Completing the square for H₅⁴⁺ as an uneven chain

Nuclei 1–5, each of charge 1, are fixed on the z axis at 0, 1.2, 1.8, 2.4 and 3.6. An electron in ℝ³, at distances r₁, …, r₅ from them, has H = −½Δ − 1/r₁ − … − 1/r₅ in atomic units. We bound its ground energy E from below by an inequality that holds point by point.

Bounds are rounded outwards (lower ones down, upper ones up). Gaps, and the percentages of them closed, come from the printed numbers.

For any real vector field F, ‖∇ψ + Fψ‖² ≥ 0 shows that E is at least the infimum of W = V + ½div F − ½|F|², V being H's potential. With unit vectors uᵢ pointing away from the nuclei, div uᵢ = 2/rᵢ. So F = u₁ + u₂ + u₃ + u₄ + u₅ cancels V exactly, but reaches |F| = 5 far away and proves only E ≥ −12.5.

The point group D∞h makes the sites within {1,5} and {2,4} equivalent. The distances are
site | to 1 | to 2 | to 3 | to 4 | to 5
1 | 0 | 1.2 | 1.8 | 2.4 | 3.6
2 | 1.2 | 0 | 0.6 | 1.2 | 2.4
3 | 1.8 | 0.6 | 0 | 0.6 | 1.8

Keep those cusps but let F = Σ fᵢuᵢ weaken with tᵢ = rᵢ/(rᵢ + 1.5). Then V + ½div F = Σ [(fᵢ − Zᵢ)/rᵢ + ½uᵢ·∇fᵢ], Zᵢ being the charges. Tuning the coefficients, and then searching among round ones nearby, gives
f₁ = 1 − 2t₁ − 3.5t₁² − 1.5t₁t₂ + 0.5t₁t₃ − t₁t₄ + t₁t₅,
f₂ = 1 − 2t₂ + 1.5t₂t₁ + 1.5t₂t₃ + t₂t₄ + t₂t₅,
f₃ = 1 − 1.5t₃ + t₃² + t₃(t₁+t₅) + 1.5t₃(t₂+t₄),
and the others by symmetry. Far away every t is 1, so Σ fᵢ = 2×(−5.5) + 2×4 + 5.5 = 2.5 and W = −3.125. At some nearer points, in floating point, with W from the two rounded columns before it:
point | all tᵢ | all fᵢ | V + ½div F | ½F² | W
midway 2–3 | 0.50 0.17 0.17 0.38 0.58 | −0.85 0.99 1.09 0.92 −1.44 | −3.089 | 0.094 | −3.183
midway 1–2 | 0.29 0.29 0.44 0.55 0.67 | 0.12 1.09 1.51 1.13 −2.29 | −2.632 | 0.873 | −3.505
midway 1–3 | 0.38 0.17 0.38 0.50 0.64 | −0.21 1.04 1.33 1.03 −1.96 | −2.354 | 1.388 | −3.742
1.5 beyond 1, seen from the centroid | 0.50 0.64 0.69 0.72 0.77 | −1.16 1.82 2.72 1.96 −3.32 | −1.259 | 2.061 | −3.320
1.5 beyond 2, seen from the centroid | 0.17 0.50 0.58 0.64 0.72 | 0.51 1.25 1.98 1.40 −3.00 | −1.862 | 2.290 | −4.152
At a nucleus W stays finite, but can depend on the direction of approach: −3.72 ± 0.22 at 1, −3.54 ± 0.58 at 2 and −4.05 at 3. The lowest value that a search finds is −4.167, at the distances 1.4, 0.67, 0.91, 1.4, 2.5 from the nuclei. Points prove nothing between them, so interval arithmetic covers space, up to symmetry, with about 4000 boxes, and proves W ≥ −4.17 in all of them and beyond. Hence E ≥ −4.17.

W is concave in the coefficients, so tuning them is a convex problem. The proved floors below come from unrounded coefficients, tuned with a penalty on their size and a margin far away to spare boxes; the last column is the optimum without those, on sample points and uncertified. If ten million boxes give no proof, the penalty is raised, and the table counts only the last try. Gaps are measured from the top of −3.9913 ≤ E ≤ −3.9900, which 20 Sturmian shells give in 0.3 s.
terms in fᵢ | coefficients | E ≥ | gap/(−E) | boxes | time | optimum
tᵢ | 3 | −4.5 | 13% | 1000 | 0.5 s | −4.49
up to tᵢ² | 6 | −4.36 | 9.3% | 6000 | 0.5 s | −4.35
up to tᵢ⁴ | 12 | −4.19 | 5.0% | 20000 | 0.9 s | −4.15
up to tᵢ², tᵢtⱼ | 16 | −4.061 | 1.8% | 20000 | 1.0 s | −4.014
up to tᵢ³, tᵢtⱼ | 19 | −4.02 | 0.75% | 30000 | 1.7 s | −4.001
up to tᵢ⁴, tᵢtⱼ, tᵢ²tⱼ, tᵢtⱼ² | 42 | −4.006 | 0.40% | 50000 | 3.5 s | −3.992

From the optimum −4.35, two more powers of tᵢ close 56% of the gap, and the products tᵢtⱼ instead close 93%. Leaving out one product and its symmetric partners lowers the optimum −4.014 to −4.043 for t₂t₃ (0.6 apart), −4.039 for t₁t₂ (1.2 apart), −4.033 for t₁t₃ (1.8 apart), −4.028 for t₁t₄ (2.4 apart), −4.020 for t₂t₄ (1.2 apart) and −4.019 for t₁t₅ (3.6 apart).